Is there a gap in a qutrit chain with the move 11 ↔ 20?

Each site of an infinite chain has the states |0⟩, |1⟩, |2⟩, and H = Σhᵢ, where hᵢ acts on 2 consecutive sites as P₁, the projector on
P₁: |11⟩ − 2|20⟩
Bound Δ, the infimum of the positive spectrum over all finite defects and domain walls between zero-energy states.

All bounds are rounded outwards (lower ones down, upper ones up). The percentage width comes from the printed bounds.

The moves conserve the count N(1) + 2N(2). Up to period 3, the repeating patterns on which no term acts are 0, 2, 01, 12, 001, 021 and 122.

Upper bounds. H maps a finite defect in such patterns only to other shapes and positions of it, and any positive level among these is at least Δ. A search of thousands of defects for low levels gave these examples:
- …000 12 000…, …000 111 000… and …000 201 000… form a closed class, which stays in place. On it 5H = [[4,−2,0], [−2,2,−2], [0,−2,4]]. Here there is 1 zero mode, and the next level is 4/5.
- …222 02 000…, …222 112 000…, …222 011 000…, …222 1111 000… and …222 1201 000… form a closed class, which stays in place. On it 5H = [[8,−2,−2,0,0], [−2,5,0,−2,0], [−2,0,5,−2,0], [0,−2,−2,3,−2], [0,0,0,−2,4]]. Here there is 1 zero mode, and the next level is at most 0.7406, a root of 125x³ − 500x² + 615x − 232.
- …222 011112 000… belongs to a closed class of 34 shapes, which stays in place. Here there is 1 zero mode, and the next level is at most 0.6821.
- …222 0111112 000… reaches 55 shapes. Keeping 3, 10, 40, 55 of them, always adding the narrowest neighbour (widths up to 7, 8, 9, 9), and minimizing ⟨H²⟩/⟨H⟩, which ignores zero modes, gives Δ ≤ 2.27, 1.73, 0.929, 0.678.

On 3 sites, h₁+h₂ splits the strings on which it acts into connected classes:
011 020 (and 3 more with this spectrum): [[1,−2], [−2,4]]/5, eigenvalues 0, 1
111 120 201: [[2,−2,−2], [−2,4,0], [−2,0,4]]/5, eigenvalues 0, 4/5, 6/5

On 4 sites, h₁+h₂+h₃ has these classes:
0011 0020 (and 13 more with this spectrum): [[1,−2], [−2,4]]/5, eigenvalues 0, 1
0111 0120 0201 (and 3 more with this spectrum): [[2,−2,−2], [−2,4,0], [−2,0,4]]/5, eigenvalues 0, 4/5, 6/5
1111 1120 1201 2011 2020: [[3,−2,−2,−2,0], [−2,5,0,0,−2], [−2,0,4,0,0], [−2,0,0,5,−2], [0,−2,0,−2,8]]/5, characteristic polynomial x(x − 1)(125x³ − 500x² + 615x − 232), eigenvalues 0, 0.741, 1, 1.24, 2.02

A short certificate, checked exactly, is M = {h₁,h₂} + (1/5)h₁ + (1/5)h₂ ≥ 0, with h² = h. The anticommutators have total weight 1 at distance 1, as in H², and farther terms commute and have products ≥ 0. So the translates of M add up to at most H² − (3/5)H, and Δ ≥ 3/5. On each class of connected states on which a term acts, M is
011 020 (and 3 more with this spectrum): [[1,−2], [−2,4]]/25, eigenvalues 0, 1/5
111 120 201: [[4,−4,−4], [−4,4,4], [−4,4,4]]/25, eigenvalues 0 (×2), 12/25

Lower bounds. Let εₘ be the least nonzero level of m consecutive terms with open ends. Terms more than 1 apart commute, so their products are ≥ 0, and ‖h‖ ≤ 1. Squaring the block and adding its translates, as Knabe did, then gives Δ ≥ (mεₘ − 1)/(m − 1). Gosset and Mozgunov's weights j(m + 1 − j) on the terms give (25/18)(ε₃ − 3/10) at m = 3. More flexibly, a semidefinite program makes Σᵢⱼhᵢhⱼ/(m − |i − j|) − γΣhᵢ/m + Y⊗1 − 1⊗Y ≥ 0 on the block, where Y acts on the excited states of m − 1 terms, within each class of strings that they connect. Over all translates Y cancels and only distant products are missing, so H² ≥ γH and Δ ≥ γ.
m | largest matrix | εₘ ≥ | in the class of | Knabe | Gosset–Mozgunov | unknowns in Y | γ | seconds
2 | 3 | 4/5 | 111 | 3/5 | 3/5 | 1 | 0.600 | 0.02
3 | 5 | 0.7405 | 1111 | 0.610 | 0.611 | 7 | 0.657 | 0.07
4 | 8 | 0.7132 | 11111 | 0.6176 | 0.610 | 36 | 0.659 | 0.2
5 | 13 | 0.6979 | 111111 | 0.622 | 0.607 | 164 | 0.659 | 0.9
6 | 21 | 0.6883 | 1111111 | 0.625 | 0.602 | 701 | 0.659 | 4
7 | 34 | 0.6820 | 11111111 | 0.629 | 0.598 | 2883 | 0.659 | 15

What mattered at m = 6. Each version of that inequality is limited by a worst block state (uncertified), whose products at distance 0, 1, … add up to about the best γ, in units of its energy. With Y = 0 it has 6, 18, 26, 26, 18, 6% of its energy on successive terms, whereas Y forces equal shares.
version | products by distance | γ
Y = 0 | 1.000, −0.379, 0.007, ≈0, ≈0, ≈0 | 0.627
no products beyond distance 1 | 1.000, −0.366 | 0.633
full | 1.000, −0.347, 0.007, ≈0, ≈0, ≈0 | 0.659

So 0.659 ≤ Δ ≤ 0.678, a width of 2.8% of the upper bound.